A renormalized lower bound for a spin-½ chain with XZ, YY and X terms

Each site n ∈ ℤ has a spin ½, with Pauli matrices Xₙ, Yₙ, Zₙ, and

H = Σₙ [XₙZₙ₊₁ − 0.75 YₙYₙ₊₁ − 0.5 Xₙ].

Bound the ground-state energy per site, e, by consistent marginals that a matrix-product tensor compresses.

Bounds are rounded outwards (lower ones down, upper ones up). Gaps come from the printed numbers.

Take the matrix-product state with A(↑) = [[3, −4], [4, 1]] and A(↓) = [[7, 2], [−2, 0]]. On the entries 11, 12, 22 of a symmetric M, its transfer map M → ΣAMAᵀ is [[58, 4, 20], [−2, −17, −4], [20, 8, 1]], with leading eigenvalue 64.08. Contracting with the left and right fixed points [[0.762, 0.031], [0.031, 0.238]] and [[0.762, −0.031], [−0.031, 0.238]] (shown rounded) gives ⟨XₙZₙ₊₁⟩ = −0.5798, ⟨YₙYₙ₊₁⟩ = 0.5251 and ⟨Xₙ⟩ = 0.5073, so e ≤ −1.2272. Bond dimension χ = 32 gives e ≤ −1.240633. The best product state found has −0.900000, which puts the correlation energy at about 0.340633. Gaps to −1.240633, in brackets below, are fractions of that.

Minimizing the energy over density matrices of a window whose left and right marginals agree gives e ≥ −1.801 on 2 sites (165%), −1.300 on 3 (17%), −1.288 on 4 (14%), −1.252 on 5 (3.3%), −1.2480 on 6 (2.2%) and −1.2437 on 7 (0.90%), the last in 2 s.

Beyond six sites, keep only ω = (1⊗W⊗1)ρ(1⊗W⊗1)ᵀ, of side 4χ², where W sends the inner spins to the product of their matrices: ↑↑ → [[−7, −16], [16, −15]], ↑↓ → [[29, 6], [26, 8]], ↓↑ → [[29, −26], [−6, 8]], ↓↓ → [[45, 14], [−14, −4]], and so on. If R and L multiply in one more spin's matrix on the right and on the left, the next length's ω′ ⪰ 0 has tr_right ω′ = (1⊗R)ω(1⊗R)ᵀ and tr_left ω′ = (L⊗1)ω(L⊗1)ᵀ. The true state meets all these conditions whatever the tensor, so each entry below is a lower bound on e. A column ends when it stalls, closes the gap or grows costly.

sites | side of ρ | the tensor above | a χ = 3 tensor with energy −1.23970 | a χ = 4 tensor with energy −1.240557
8 | 256 | −1.2424 (0.52%), 0.3 s | −1.2423 (0.49%), 0.6 s | −1.2423 (0.49%), 4 s
12 | 4096 | −1.24153 (0.26%), 0.4 s | −1.24096 (0.096%), 1 s | −1.24079 (0.046%), 13 s
16 | 65536 | −1.24151 (0.26%), 0.7 s | −1.24089 (0.075%), 2 s | −1.240668 (0.010%), 24 s
24 | 2²⁴ | −1.24151 (0.26%), 1 s | −1.24088 (0.073%), 4 s | −1.240655 (0.0065%), 55 s

Compression leaves a gap of 0.000022 at best in this table, 139 times smaller than the 0.003067 of seven full sites. A random χ = 2 tensor gives −1.2476 (2.0%) on 12 sites. Altogether −1.240655 ≤ e ≤ −1.240633. The lower bound comes from the table's entry for 24 sites and χ = 4, and the upper from the state with χ = 32, by separate certificates that are not printed.

uncertified mean | optimum on 24 sites, χ = 4 | a trial state of large χ
XₙZₙ₊₁ | −0.5841 | −0.5841
YₙYₙ₊₁ | 0.5150 | 0.5148
Xₙ | 0.5406 | 0.5408